Handy–Bessis bounds for the asymmetric double well x⁶ − 0.5x⁵ − 0.5x⁴

A particle on the whole line has H = ½p² + V, with V = x⁶ − 0.5x⁵ − 0.5x⁴ and ħ = m = 1. V has a local minimum of −0.107 at x ≈ 0.822; a local minimum of −0.00359 at x ≈ −0.405; a local maximum of 0 at x = 0. Bound the lowest level, E₀.

Bounds, including derived ones, are rounded outwards (lower ones down, upper ones up). Widths come from the printed numbers.

The lowest state has no node, so μₜ = ∫xᵗψ dx are the moments of a positive measure. For a test function h, (H − E)h = R with
  R = −0.5h″ + (x⁶ − 0.5x⁵ − 0.5x⁴ − E)h.
At E = E₀, ∫Rψ dx = 0. Taking h = xᵗ gives
  μₜ₊₆ − 0.5μₜ₊₅ − 0.5μₜ₊₄ − Eμₜ − 0.5t(t − 1)μₜ₋₂ = 0
With μ₀ = 1, in terms of E, μ₁, μ₂, μ₃, μ₄ and μ₅,
  μ₆ = E + 0.5μ₄ + 0.5μ₅
  μ₇ = 0.5E + Eμ₁ + 0.25μ₄ + 0.75μ₅
  μ₈ = 1 + 0.75E + 0.5Eμ₁ + Eμ₂ + 0.375μ₄ + 0.625μ₅
  μ₉ = (8 + 10E + 48μ₁ + 12Eμ₁ + 8Eμ₂ + 16Eμ₃ + 5μ₄ + 11μ₅)/16

Their Hankel matrix must be positive. For instance,
  μ₄μ₆ − μ₅² = Eμ₄ + 0.5μ₄² + 0.5μ₄μ₅ − μ₅² ≥ 0
  μ₆μ₈ − μ₇² = E + 0.5E² − 0.5E²μ₁ + E²μ₂ + 0.5μ₄ + 0.5Eμ₄ + 0.5μ₅ + 0.25Eμ₅ − E²μ₁² − 0.25Eμ₁μ₄ − 1.25Eμ₁μ₅ + 0.5Eμ₂μ₄ + 0.5Eμ₂μ₅ + 0.125μ₄² + 0.125μ₄μ₅ − 0.25μ₅² ≥ 0
Where that fails, some h has R > 0, which the integral above forbids at E₀. At E = 0.3,
  h = x⁴ − x³ − 8x² + 4x + 17.6
  h″ = 12x² − 6x − 16
  R = x¹⁰ − 1.5x⁹ − 8x⁸ + 8.5x⁷ + 19.6x⁶ − 10.8x⁵ − 9.1x⁴ + 0.3x³ − 3.6x² + 1.8x + 2.72
R is positive, with minimum 0.063 at x ≈ 0.870. As h > 0 too, the local energy E + R/h exceeds E, and E₀ > 0.3 (Barta).
At E = 0.8,
  h = x⁶ − 14x⁴ + 3x³ + 70x² − 10x − 90
  h″ = 30x⁴ − 168x² + 18x + 140
  R = x¹² − 0.5x¹¹ − 14.5x¹⁰ + 10x⁹ + 75.5x⁸ − 46.5x⁷ − 120.8x⁶ + 50x⁵ + 41.2x⁴ − 2.4x³ + 28x² − x + 2
R is positive, with minimum 1.4 at x ≈ −1.07. Here h changes sign at x ≈ −1.31 and 1.46. Kept only where h < 0, so that hR < 0, the test function is a trial state of energy below E, so E₀ < 0.8.
The table has the best bounds found as more moments are used, each with an exactly checked h. Diagonalization guides the search for E. The interval's width is relative to the first excitation energy, E₁ − E₀ ≈ 1.64.

moments up to | matrix size | E₀ | width | seconds
x⁶ | 4 | ≥ −0.12 | — | 0.01
x⁸ | 5 | ≥ −0.12 | — | 0.02
x¹⁰ | 6 | ≥ 0.34 | — | 0.02
x¹² | 7 | [0.47, 0.73] | 0.16 | 0.03
x¹⁴ | 8 | [0.47, 0.593] | 0.075 | 0.03
x¹⁶ | 9 | [0.505, 0.586] | 0.049 | 0.04
x²⁰ | 11 | [0.543, 0.5546] | 0.0071 | 0.06
x²⁴ | 13 | [0.55193, 0.5541] | 0.0013 | 0.08
x²⁸ | 15 | [0.55208, 0.55243] | 2.1×10⁻⁴ | 0.1
x³² | 17 | [0.552293, 0.552326] | 2.0×10⁻⁵ | 0.2
x⁴⁰ | 21 | [0.5523100, 0.55231119] | 7.3×10⁻⁷ | 0.3

Any positive factor may multiply both the measure and the test function, which changes the recursion. With moments up to x¹⁴, and factors scaled to the diagonalized state's size:

factor | E₀ | width
exp(−0.3x²) | [0.50, 0.62] | 0.073
exp(−0.8x²) | [0.530, 0.64] | 0.067
exp(−2x²) | [0.512, 0.598] | 0.052
exp(−0.2x⁴) | [0.532, 0.61] | 0.048
exp(−0.5x⁴) | ≤ 0.602 | —
exp(−x⁴) | ≤ 0.64 | —

With the factor exp(−0.2x⁴),
  R = −0.5h″ + 0.8x³h′ + (0.68x⁶ − 0.5x⁵ − 0.5x⁴ + 1.2x² − E)h
  0.68μₜ₊₆ − 0.5μₜ₊₅ − 0.5μₜ₊₄ + 0.4(2t + 3)μₜ₊₂ − Eμₜ − 0.5t(t − 1)μₜ₋₂ = 0
At E = 0.52,
  h = x⁸ − 6x⁶ − x⁵ + 18x⁴ + 0.5x³ − 48x² + 13x + 90
  h′ = 8x⁷ − 36x⁵ − 5x⁴ + 72x³ + 1.5x² − 96x + 13
  h″ = 56x⁶ − 180x⁴ − 20x³ + 216x² + 3x − 96
  R = 0.68x¹⁴ − 0.5x¹³ − 4.58x¹² + 2.32x¹¹ + 23.34x¹⁰ − 8.16x⁹ − 78.41x⁸ + 27.39x⁷ + 133.02x⁶ − 49.18x⁵ − 98.76x⁴ + 35.74x³ + 24.96x² − 8.26x + 1.2
R is positive, with minimum 0.16 at x ≈ −0.839. Also h > 0, so E₀ > 0.52.
At E = 1,
  h = x² − 0.8x − 2.4
  h′ = 2x − 0.8
  h″ = 2
  R = 0.68x⁸ − 1.044x⁷ − 1.732x⁶ + 1.6x⁵ + 4x⁴ − 1.6x³ − 3.88x² + 0.8x + 1.4
R is positive, with minimum 0.077 at x ≈ −0.760. Here h changes sign at x ≈ −1.20 and 2.00, so E₀ < 1.

moments up to | E₀ with this factor | width | seconds
x⁶ | ≥ −0.01 | — | 0.01
x⁸ | [−0.01, 0.92] | 0.57 | 0.02
x¹⁰ | [0.43, 0.90] | 0.29 | 0.02
x¹² | [0.44, 0.61] | 0.10 | 0.03
x¹⁴ | [0.532, 0.61] | 0.048 | 0.05
x¹⁶ | [0.532, 0.559] | 0.016 | 0.07
x²⁰ | [0.5505, 0.5529] | 0.0015 | 0.1
x²⁴ | [0.55213, 0.55237] | 1.5×10⁻⁴ | 0.2
x²⁸ | [0.552294, 0.5523158] | 1.3×10⁻⁵ | 0.2
x³² | [0.5523095, 0.55231132] | 1.1×10⁻⁶ | 0.3
x⁴⁰ | [0.55231088, 0.55231091] | 1.8×10⁻⁸ | 0.5

E₀ is concave in the coefficient of x⁵ in V, with slope ⟨x⁵⟩. The same method gives E₀ ≥ 0.5412298 at −0.57 and E₀ ≥ 0.5614833 at −0.43. The chords to E₀ ≤ 0.55231091 at −0.5 put ⟨x⁵⟩ in [0.131, 0.159], and diagonalization gives 0.144.

Perturbation theory about the oscillator 1.28x², whose lowest state is exp(−0.8x²), multiplies that state by 1 + h₁ + h₂ + …, with
  h₁ = (15000x + 5451x² + 8000x³ − 10200x⁴ + 3840x⁵ − 6400x⁶)/61440
Its partial sums, of the terms as rounded, compare with the best bounds on E₀ as follows.

order | energy term | sum | (sum − nearer bound)/(E₁ − E₀)
0 and 1 | 14567/20480 ≈ 0.711 | 0.711 | 0.097
2 | ≈ −1.195 | −0.484 | −0.63
3 | ≈ 18.464 | 17.980 | 11

Let E* be the lowest level for V = x⁶ − 0.5x⁵ − 0.25x⁴. With test functions exp(−0.2x⁴) h,
  R = −0.5h″ + 0.8x³h′ + (0.68x⁶ − 0.5x⁵ − 0.25x⁴ + 1.2x² − E)h
  0.68μₜ₊₆ − 0.5μₜ₊₅ − 0.25μₜ₊₄ + 0.4(2t + 3)μₜ₊₂ − Eμₜ − 0.5t(t − 1)μₜ₋₂ = 0
  μ₆ = (100E − 120μ₂ + 25μ₄ + 50μ₅)/68
  μ₇ = (2500E + 3400Eμ₁ − 3000μ₂ − 6800μ₃ + 625μ₄ + 2100μ₅)/2312
  μ₈ = (57800 + 52500E + 42500Eμ₁ − 63000μ₂ + 57800Eμ₂ − 85000μ₃ − 148715μ₄ + 36875μ₅)/39304
At E = 0.46,
  h = x⁶ + 200x⁴ − 1000x² + 300x + 2100
  h′ = 6x⁵ + 800x³ − 2000x + 300
  h″ = 30x⁴ + 2400x² − 2000
  R = 0.68x¹² − 0.5x¹¹ + 135.75x¹⁰ − 100x⁹ − 724x⁸ + 704x⁷ + 2407.54x⁶ − 1125x⁵ − 3432x⁴ + 600x³ + 1780x² − 138x + 34
R is positive, with minimum 31 at x ≈ 0.0382. Also h > 0, so E* > 0.46.
At E = 0.68,
  h = x⁶ − 6x⁴ + 0.7x³ + 20x² − 4.2x − 32
  h′ = 6x⁵ − 24x³ + 2.1x² + 40x − 4.2
  h″ = 30x⁴ − 72x² + 4.2x + 40
  R = 0.68x¹² − 0.5x¹¹ − 4.33x¹⁰ + 3.476x⁹ + 20.75x⁸ − 13.031x⁷ − 51.74x⁶ + 19.57x⁵ + 53.08x⁴ − 8.876x³ − 16x² + 0.756x + 1.76
R is positive, with minimum 0.12 at x ≈ 0.482. Here h changes sign at x ≈ −1.58 and 1.79, so E* < 0.68.
Moments up to x⁴⁰ put E* in [0.61080869, 0.61080871], and E* − E₀ in [0.05849778, 0.05849783].